One electron in C₂Li₂¹⁷⁺, with neighbouring nuclei 1.2 bohr apart

Nuclei of charges 6, 3, 6 and 3 are fixed in order round a rhombus of side 1.2 bohr, starting at a 120° corner. In atomic units and in the continuum, an electron has h = −∇²/2 − Σ Zₖ/rₖ. Bound its lowest level E.

Final and intermediate bounds are rounded outwards (lower ones down, upper ones up), with their coefficients rounded in the safe direction and distances between nuclei down. Gaps come from the printed bounds.

1. The united atom. With kinetic shares 1/3, 1/6, 1/3, 1/6, h is an average of atoms of charge 18, so E ≥ −18²/2 = −162.

2. A ball around each nucleus. For any vector field F, −∇² ≥ div F − F². Take F outward, of size Z(1 − x²) with x = r/a, in disjoint balls of radius a, and zero outside. In a ball that leaves the potential −W, with W ≤ Z²(1 − x²)²/2 + 2Zx/a + Σ Zₖ/(dₖ − ax), summed over the other nuclei at distances dₖ. That sum is convex, so it lies below its chord. The resulting quartic is convex for x ≥ 0.6, and below that x² − x⁴/2 ≥ 0.82x². Outside the balls the attraction is harmonic, so it peaks on a surface, where it's below W. Hence E ≥ −max W.
Nuclei 1 and 3, a = 0.6: the chord runs from 12/1.2 = 10 to 12/0.6 = 20, so
W ≤ 28 + 30x − 36x² + 18x⁴ ≤ max(28 + 30²/(4·29.52), 40) = 40.
Nuclei 2 and 4, a = 0.6: the chord runs from 12/1.2 + 3/2.078 ≤ 11.45 to 12/0.6 + 3/1.478 ≤ 22.03, so
W ≤ 15.95 + 20.58x − 9x² + 9x⁴/2 ≤ max(15.95 + 0.6·20.58 − 0.36·7.38, 32.03) = 32.03.
So E ≥ −40.

3. A trial state. Put e^(−s) at nucleus 1, with s = 6r. Its kinetic energy is (1/2)·6², and its potential is 6·v(s), with v = 1/s − (1/s + 1)e^(−2s).
Charge 6 at the centre: v = 1.
Charge 12 at distance 1.2: s = 7.2 and v ≥ 0.13888.
So E ≤ (1/2)·6² − 6·(6 + 12·0.13888) ≤ −27.99.

Result: −40 ≤ E ≤ −27.99. Relative to the trial state's total binding, 27.99, the gaps are 479% (united atom) and 42.9% (balls). The nuclei repel by 108/1.2 + 9/(1.2√3) ≥ 94.33, so the total is at least 54.33, above the −18 of separated nuclei.

Second case. Nuclei of charges 6, 3, 6 and 3 are fixed in order round a rhombus of side 1.65 bohr, starting at a 120° corner.

1. The united atom. As in the last case.

2. A ball around each nucleus.
Nuclei 1 and 3, a = 0.825: the chord runs from 12/1.65 ≤ 7.273 to 12/0.825 ≤ 14.55, so
W ≤ 25.273 + 21.83x − 36x² + 18x⁴ ≤ max(25.273 + 21.83²/(4·29.52), 29.103) ≤ 29.31.
Nuclei 2 and 4, a = 0.825: the chord runs from 12/1.65 + 3/2.857 ≤ 8.323 to 12/0.825 + 3/2.032 ≤ 16.03, so
W ≤ 12.823 + 14.98x − 9x² + 9x⁴/2 ≤ max(12.823 + 0.6·14.98 − 0.36·7.38, 23.303) ≤ 23.31.
So E ≥ −29.31.

3. A trial state. Put e^(−s) at nucleus 1, with s = 6r. Its kinetic energy is (1/2)·6², and its potential is 6·v(s), with v = 1/s − (1/s + 1)e^(−2s).
Charge 6 at the centre: v = 1.
Charge 12 at distance 1.65: s = 9.9 and v ≥ 0.10101.
So E ≤ (1/2)·6² − 6·(6 + 12·0.10101) ≤ −25.27.

Result: −29.31 ≤ E ≤ −25.27. Relative to the trial state's total binding, 25.27, the gaps are 541% (united atom) and 16.0% (balls). The nuclei repel by 108/1.65 + 9/(1.65√3) ≥ 68.60, so the total is at least 39.29, above the −18 of separated nuclei.

Third case. Nuclei of charges 6, 3, 6 and 3 are fixed in order round a rhombus of side 2 bohr, starting at a 120° corner.

1. The united atom. As in the last case.

2. A ball around each nucleus.
Nuclei 1 and 3, a = 1: the chord runs from 12/2 = 6 to 12 = 12, so
W ≤ 24 + 18x − 36x² + 18x⁴ ≤ max(24 + 18²/(4·29.52), 24) ≤ 26.75.
Nuclei 2 and 4, a = 1: the chord runs from 12/2 + 3/3.464 ≤ 6.867 to 12 + 3/2.464 ≤ 13.22, so
W ≤ 11.367 + 12.36x − 9x² + 9x⁴/2 ≤ max(11.367 + 0.6·12.36 − 0.36·7.38, 19.227) ≤ 19.23.
So E ≥ −26.75.

3. A trial state. Put e^(−s) at nucleus 1, with s = 6r. Its kinetic energy is (1/2)·6², and its potential is 6·v(s), with v = 1/s − (1/s + 1)e^(−2s).
Charge 6 at the centre: v = 1.
Charge 12 at distance 2: s = 12 and v ≥ 0.083333.
So E ≤ (1/2)·6² − 6·(6 + 12·0.083333) ≤ −23.99.

Result: −26.75 ≤ E ≤ −23.99. Relative to the trial state's total binding, 23.99, the gaps are 575% (united atom) and 11.5% (balls). The nuclei repel by 108/2 + 9/(2√3) ≥ 56.59, so the total is at least 29.84, above the −18 of separated nuclei.